Saturation field of competing exchange on a 1/4-depleted triangular lattice, J = (1, 1, −2, 1)

Spins 1/2 sit on an infinite triangular lattice with 1/4 of its sites removed. Its 2D cell has nine sites (A1 to A6, B1 to B3), and B2(−1,0) is B2 shifted by (−1,0) cells. Each cell's 21 bonds form four symmetry classes:
class 1, J₁ = 1: A1–A5, A2–A6, A3–A4 (making dimers)
class 2, J₂ = 1: A1–B1, A2–B2, A3–B3, A4–B2(−1,0), A5–B3(1,−1), A6–B1(0,1) (making three-site paths)
class 3, J₃ = −2: A1–B2, A2–B3, A3–B1, A4–B1, A5–B2, A6–B3 (making three-site paths)
class 4, J₄ = 1: A1–A2, A1–A3, A2–A3, A4–A5(−1,0), A4–A6(0,−1), A5–A6(1,−1) (making triangles)
H = Σ J Sᵢ·Sⱼ − h Σ Sᶻᵢ counts each bond once, with ħ = 1. Bound h*, the least h at which the fully polarized state is a ground state.

Bounds are rounded outwards (lower ones down, upper ones up). Gaps come from the printed bounds.

Let p₁, p₂, p₃, p₄ average the singlet projector Π = 1/4 − S·S by class, and n average ν = 1/2 − Sᶻ. A cell's energy exceeds the polarized state's by −3p₁ − 6p₂ + 12p₃ − 6p₄ + 9hn. Since 0 ≤ Πᵢⱼ ≤ νᵢ + νⱼ, and the antiferromagnetic couplings sum to 4 at A1 and 2 at B1, h* ≤ 4.

Give a magnon, or one flipped spin, the amplitudes u = −10, 10, 0, 11, −3, −8, 6, −7, 1 on A1, A2, A3, A4, A5, A6, B1, B2, B3 in every cell. A bond's Π is then (Δu)²/2, and by class Σ(Δu)² is 7² + 11² + 18² = 494, 1² + 4² + 14² + 16² + 17² + 18² = 1082, 3² + 4² + 5² + 6² + 2 × 9² = 248 and 5² + 2 × 10² + 14² + 19² + 20² = 1182. So h* ≥ (494 + 1082 − 2 × 248 + 1182)/(2 × 480) = 377/160 = 2.35625.

A search for compact bound states of two, three or four magnons found none that beats one magnon.

Spread the coefficients of −3p₁ − 6p₂ + 12p₃ − 6p₄ + 9hn over a cluster to make an operator W, perhaps with added terms whose weights cancel over equivalent places. If W ≥ 0, then summing its symmetry copies shows that no state lies below the polarized one, so h* ≤ h. Here is one of 12 clusters tried with tuned weights, the best trade-off of bound and simplicity in its size range:
I, A1 with four of its five neighbours and one further site: A1, B1, A3, A2, A5, A4
The table has the best h at which a search by Newton's method certified each, to 0.001, with the number of free weights in brackets.
cluster | sites | equal weights | tuned weights | added pair terms | added three-site terms | gap relative to 2.356 | seconds
I | 6 | 5.639 | 2.357 (8) | 2.357 (20) | 2.357 (35) | 0.042% | 0.5

At h = 2.36, number the sites of I from 1 to 6 and share out these weights evenly:
Π, class 1, total −3: 0 over 1–5; −3 over 3–6
Π, class 2, total −6: −6 over 1–2
Π, class 3, total 12: 6.469 over 2–3; 5.531 over 2–6
Π, class 4, total −6: −1.623 over 1–3; −2.188 over 1–4; −2.189 over 3–4
ν, A sites, total 14.16: 7.814 over 1; 2.815 over 3; 3.287 over 4; 0.005 over 5; 0.239 over 6
ν, B sites, total 7.08: 7.08 over 2
With 1 to 6 flipped spins, W's lowest levels are 0.0044, 0.0094, 0.39, 2.5, 7.2, 21. Interval Cholesky factorization proves W ≥ 0.0044 outside the polarized state, where it vanishes, so h* ≤ 2.36. The table's 2.357 comes from a separate certificate at that h, with the weights tuned to seven decimals.

The best upper bound is the table's entry for I with tuned weights, whose certificate isn't printed. So 2.356 ≤ h* ≤ 2.357. The two sides are only 0.001 apart.